Thermal correlation of the spin-½ XY antiferromagnet on the chain at T = 4

The infinite chain has a site at each integer. Bonds join sites that differ by 1. Each site has Pauli matrices X, Y, Z, and H is the sum of XᵢXⱼ + YᵢYⱼ over bonds. Bound ⟨X₁X₂⟩, where spin 1 is on the site at 0 and spin 2 is on the site at 1, in any equilibrium state at temperature T = 4 that has all of H's symmetries.

Bounds are rounded outwards (lower ones down, upper ones up), unless marked "about". Gaps come from the printed numbers.

In equilibrium no local operator a can lower the free energy, which gives the energy–entropy balance ⟨a†[H,a]⟩/T ≥ ⟨a†a⟩ ln(⟨a†a⟩/⟨aa†⟩). The right side is convex, and so at least its tangent (1 + t)⟨a†a⟩ − c⟨aa†⟩ whenever c ≥ eᵗ.

Let spins 3 and 4 be those at positions −1 and 2. Then [H, X₁] = −2iZ₁Y₂ − 2iZ₁Y₃ and [H, Z₁] = −2iY₁X₂ − 2iY₁X₃ + 2iX₁Y₂ + 2iX₁Y₃, and so on. Symmetry, with complex conjugation, reduces the averages needed below to m₁ = ⟨X₁X₂⟩, m₂ = ⟨Z₁Z₂⟩ and m₃ = ⟨X₂X₃⟩. Each inequality is scaled to whole numbers.

For a lower bound:
a = X₁X₂ + Y₁Y₂ − Z₁Z₂ has ⟨a†a⟩ = 3 + 4m₁ − 2m₂, ⟨aa†⟩ = 3 + 4m₁ − 2m₂ and ⟨a†[H,a]⟩ = −16m₁ − 16m₃, and with t = 0, c = 1 gives −m₁ − m₃ ≥ 0.
a = X₂ − X₁ − iY₁Z₂ + iZ₁Y₂ has ⟨a†a⟩ = 4 − 8m₁ − 4m₂, ⟨aa†⟩ = 4 + 4m₂ and ⟨a†[H,a]⟩ = 8 − 32m₁ − 8m₂ + 16m₃, and with t = 1, c = 11/4 gives 5 + 8m₁ + 17m₂ + 4m₃ ≥ 0.
a = Z₂ − iX₁Y₂ + iY₁X₂ − Z₁ has ⟨a†a⟩ = 4 − 8m₁ − 4m₂, ⟨aa†⟩ = 4 + 8m₁ − 4m₂ and ⟨a†[H,a]⟩ = 16 − 48m₁ − 16m₂ + 16m₃, and with t = 3/2, c = 9/2 gives 3 + 11m₁ − 3m₂ + m₃ ≥ 0.
Added with weights 19, 2, 11, these make 43 + 118m₁ + m₂ ≥ 0. As no m exceeds 1 in size, m₁ ≥ −22/59, about −0.373.

For an upper bound:
a = X₁X₂ + Y₁Y₂ + Z₁Z₂ has ⟨a†a⟩ = 3 − 4m₁ − 2m₂, ⟨aa†⟩ = 3 − 4m₁ − 2m₂ and ⟨a†[H,a]⟩ = −16m₁ + 16m₃, and with t = 0, c = 1 gives −m₁ + m₃ ≥ 0.
a = X₂ − X₁ + iY₁Z₂ − iZ₁Y₂ has ⟨a†a⟩ = 4 + 4m₂, ⟨aa†⟩ = 4 − 8m₁ − 4m₂ and ⟨a†[H,a]⟩ = −8 − 16m₁ − 8m₂, and with t = −1/4, c = 11/14 gives −13 − 72m₁ − 57m₂ ≥ 0.
a = Z₂ + iX₁Y₂ − iY₁X₂ − Z₁ has ⟨a†a⟩ = 4 + 8m₁ − 4m₂, ⟨aa†⟩ = 4 − 8m₁ − 4m₂ and ⟨a†[H,a]⟩ = −16 − 48m₁ + 16m₂ − 16m₃, and with t = −1/2, c = 5/8 gives −7 − 42m₁ + 7m₂ − 8m₃ ≥ 0.
Added with weights 60, 1, 8, these make −69 − 468m₁ − m₂ − 4m₃ ≥ 0. As no m exceeds 1 in size, m₁ ≤ −16/117, about −0.137.

Imposing this for every a on k connected sites, at 12 equally spaced t up to ±1.1, with stationarity and positive density matrices on k + 1 sites, is a semidefinite program. Gaps are relative to the size of a 14-site cluster's uncertified −0.24.
k | shapes of k sites | unknown averages | m₁ ≥ | m₁ ≤ | gap | time
1 | 1 | 2 | −1.000 | 0.003 | 418% | 0.07 s
2 | 1 | 4 | −0.365 | −0.149 | 90% | 0.09 s
3 | 1 | 15 | −0.297 | −0.191 | 44% | 0.3 s
4 | 1 | 37 | −0.266 | −0.210 | 23% | 7 s

At k = 4, the range is [−0.667, 0.667] without the balance inequalities, [−0.622, −0.210] with only the negative t, [−0.266, −0.157] with only the positive t, and [−0.271, −0.206] with four t up to ±0.9. Leaving out stationarity changes neither end by as much as 0.001. At other temperatures, with the t spaced to suit, it is [−0.064, −0.061] at T = 16, [−0.131, −0.116] at T = 8, [−0.487, −0.329] at T = 2 and [−0.647, −0.419] at T = 1.